Certifying the spin gap of an open chain of 5 sites in the Hubbard model

The five sites have one orbital each, and the four bonds are 1–2–3–4–5. The Hamiltonian is H = −t Σ hᵢⱼ + U Σ nᵢ↑nᵢ↓, where hᵢⱼ = Σσ (c†ᵢσ cⱼσ + h.c.) hops along a bond. Here t = 1 and U = 2, so energies are in units of t.

For three electrons in this finite lattice model, E(S) is the lowest energy with total spin S. Which spin lies lowest, and by how much?

Bounds are rounded outwards (lower ones down, upper ones up). Gaps and percentages come from the rounded numbers.

The one-electron levels are ±1.732, ±1 and 0, so three free electrons leave an open shell, with one in the orbital at −1. That level is spanned by |1⟩ + |2⟩ − |4⟩ − |5⟩.

S | multiplets | free electrons | E(S) ≤ (numerical eigenvector)
1/2 | 40 | −4.46 | −3.832
3/2 | 10 | −2.73 | −2.732

The trial states suggest Δ = E(3/2) − E(1/2) ≈ 1.100, but a positive lower bound on Δ needs a lower bound on E(3/2) above −3.832. We minimize ⟨H⟩ over moments for which ⟨A†B⟩ is a positive semidefinite matrix, and verify the dual solution in interval arithmetic. The sector enters as ⟨A†Z⟩ = 0 for Z = Σnᵢ − 3 and the total Sᶻ − S and S⁺, which annihilate a multiplet's top state. Operators that lead to an impossible sector are set to annihilate the state. Moments are averaged over the symmetry (1↔5, 2↔4). Rung 0 draws A and B from 1, cᵢσ, nᵢ, nᵢ↑nᵢ↓, cᵢ↑cᵢ↓ and the spins Sᵢ, and each later rung adds a family, all together with adjoints, spin-rotated images and i ↔ j.

rung | added | moments | seconds | E(1/2) ≥ | E(3/2) ≥ | Δ ≥ | Δ ≤
0 | – | 81 and 81 | 0.05 | −4.465 | −2.733 | 1.099 | 1.733
1 | nᵢ↓cᵢ↑ on the 5 sites | 113 and 113 | 0.07 | −3.946 | −2.733 | 1.099 | 1.214
2 | Sᶻᵢcⱼ↑ + S⁻ᵢcⱼ↓ on the 4 bonds | 191 and 191 | 0.1 | −3.863 | −2.733 | 1.099 | 1.131
3 | Sᶻᵢcₖ↑ + S⁻ᵢcₖ↓ on the 3 pairs i, k two bonds apart | 277 and 277 | 0.3 | −3.850 | −2.733 | 1.099 | 1.118
4 | nᵢcⱼ↑ on the 4 bonds | 392 and 392 | 0.4 | −3.838 | −2.733 | 1.099 | 1.106

Rung 0 is the first to prove Δ > 0, and the last bracket is 0.64% as wide as the expected gap. So the ground state is a doublet, and these bounds put every other spin at least 1.099 higher. Here the sectors are small enough for verified Cholesky factorizations of H − E. With the numerical eigenvectors they give −3.8330 ≤ E(1/2) ≤ −3.8329 and −2.7321 ≤ E(3/2) ≤ −2.7320, so 1.1008 ≤ Δ ≤ 1.1010. The differences of each rung's two lower bounds, 1.213, 1.130, 1.117 and 1.105 from rung 1 on, are only estimates. At rung 4, a rotation-invariant mixture with only ⟨S²⟩ ≥ 15/4 has 189 moments and gives E(3/2) ≥ −3.116, a loss of 0.383. Keeping Sᶻ = 3/2 but dropping the condition on S⁺ gives −2.733, with no loss at these digits.

Some uncertified moments at rung 4, beside the symmetry-averaged trial states', are:

moment | S = 1/2, optimum | S = 1/2, trial | S = 3/2, optimum | S = 3/2, trial
⟨Sᶻ₁⟩ | 0.155 | 0.155 | 0.333 | 0.333
⟨Sᶻ₂⟩ | 0.114 | 0.115 | 0.250 | 0.250
⟨Sᶻ₃⟩ | −0.039 | −0.040 | 0.333 | 0.333
⟨h₁₂⟩ | 1.080 | 1.083 | 0.789 | 0.789
⟨h₂₃⟩ | 1.063 | 1.062 | 0.577 | 0.577
electrons per orbital at −1.732 | 1.933 | 1.936 | 1.000 | 1.000
electrons per orbital at −1.000 | 0.988 | 0.988 | 1.000 | 1.000
electrons per orbital at 0.000 | 0.040 | 0.036 | 1.000 | 1.000
electrons per orbital at 1.000 | 0.022 | 0.022 | 0.000 | 0.000
electrons per orbital at 1.732 | 0.016 | 0.017 | 0.000 | 0.000

For other values of U the first rungs give these lower bounds on Δ.

U | E(1/2) ≤ | E(3/2) ≤ | difference | rung 1 | rung 2 | rung 3 | rung 4
−8 | −10.455 | −2.732 | 7.723 | 7.722 | 7.722 | 7.722 | 7.722
−2 | −5.524 | −2.732 | 2.792 | 2.791 | 2.791 | 2.791 | 2.791
1 | −4.101 | −2.732 | 1.369 | 1.368 | 1.368 | 1.368 | 1.368
4 | −3.491 | −2.732 | 0.759 | 0.758 | 0.758 | 0.758 | 0.758
8 | −3.179 | −2.732 | 0.447 | 0.446 | 0.446 | 0.446 | 0.446
16 | −2.971 | −2.732 | 0.239 | 0.238 | 0.238 | 0.238 | 0.238